Delsarte–Yudin bounds for 19 axes on ℝP³ with the soft-core repulsion 1/(1 + (r/0.6)⁶)

N = 19 undirected axes in ℝ⁴ act as classical particles. Two at an angle θ have the distance r = sin θ. (As unit quaternions they are orientations of a rigid body, and θ is half the rotation angle.) The energy E sums 1/(1 + (r/0.6)⁶) over all 171 pairs, and E₀ is its minimum. Particles may coincide.

Bounds are rounded outwards (lower ones down, upper ones up). Gaps and the slack on the trial come from the printed bounds, and shares of the slack are rounded so that they add up.

Write 1/(1 + (r/0.6)⁶) as f(t), with t = cos²θ. The zonal polynomials of ℝP³ are P₁ = (4t − 1)/3, P₂ = (16t² − 12t + 1)/5, P₃ = (64t³ − 80t² + 24t − 1)/7, P₄ = (256t⁴ − 448t³ + 240t² − 40t + 1)/9, P₅ = (1024t⁵ − 2304t⁴ + 1792t³ − 560t² + 60t − 1)/11, … By the addition theorem, each structure factor S_k = 1 + (2/19) Σ_pairs P_k(t) is a sum of squares. For h = Σ c_k P_k,
E = 180.5 c₀ − 9.5 h(1) + Σ_pairs (f − h) + 9.5 Σ_(k≥1) c_k S_k,
so E₀ ≥ 180.5 c₀ − 9.5 h(1) if h ≤ f and c₁, c₂, … ≥ 0. Numerically f = 0.179 + 0.632 P₁ + 0.435 P₂ − 0.0106 P₃ − 0.189 P₄ − 0.109 P₅ + 0.00586 P₆ + … The negative P₃ term rules out h = f.

Linear programs find h, and interval arithmetic proves h ≤ f. The dual optimum (uncertified) gives a particle w partners at each contact point t, and its first negative S_k shows the least degree worth trying next.
degree | t (w) with w ≥ 0.01 | f(t) | lower bound | next S_k ≤ −0.002 (k ≤ 20) | seconds
1 | 0.208 (18) | 0.086 | 14.69 | S₂ = −1.9 | 0.04
2 | 0 (7.8), 0.367 (10.2) | 0.045, 0.155 | 18.366 | S₅ = −0.46 | 0.05
5 | 0.01 (8.2), 0.374 (9.8) | 0.046, 0.16 | 18.474 | – | 0.05

The best of 300 descents has, numerically, 19 inequivalent sites, with t from 3×10⁻⁶ to 0.467. Its S_k start 0.0047, 0.015, 0.44, 2.5, 0.32, 0.74. Its verified energy gives 18.474 ≤ E₀ ≤ 18.850. Random positions average 30.60, so the correlation energy (the amount that the upper bound saves) is 11.75. Relative to the correlation energy, the gap is 35% at degree 1, 4.1% at 2 and 3.2% at 5.

A short certificate is exactly
h = 0.1496 + 0.464 P₁ + 0.259 P₂ + 0.027 P₅,
with h ≤ f proved on 13 subintervals. It has h(1) = 0.8996 against f(1) = 1, so E₀ ≥ 18.456. Its slack on the trial is 0.394. From unrounded values, the S_k supply 35.3% of that, including S₁ (5.3%), S₂ (9.2%) and S₅ (20.8%). The table shares out the rest, assigning the trial's pairs to the nearest local minimum of f − h.
t | P₁, P₂, P₅ | f | h | pairs | share of slack
0.012 | −0.317, 0.172, −0.033 | 0.0461 | 0.0459 | 83 | 18.8%
0.375 | 0.167, −0.25, −0.065 | 0.1604 | 0.1604 | 88 | 45.9%
1 | 1, 1, 1 | 1.0000 | 0.8996 | 0 | 0%

The same h gives E₀ ≥ 0.0748N² − 0.4498N for every N.
N | lower | upper
17 | 13.970 | 14.317
18 | 16.138 | 16.413
19 | 18.456 | 18.850
20 | 20.924 | 21.321
21 | 23.541 | 24.003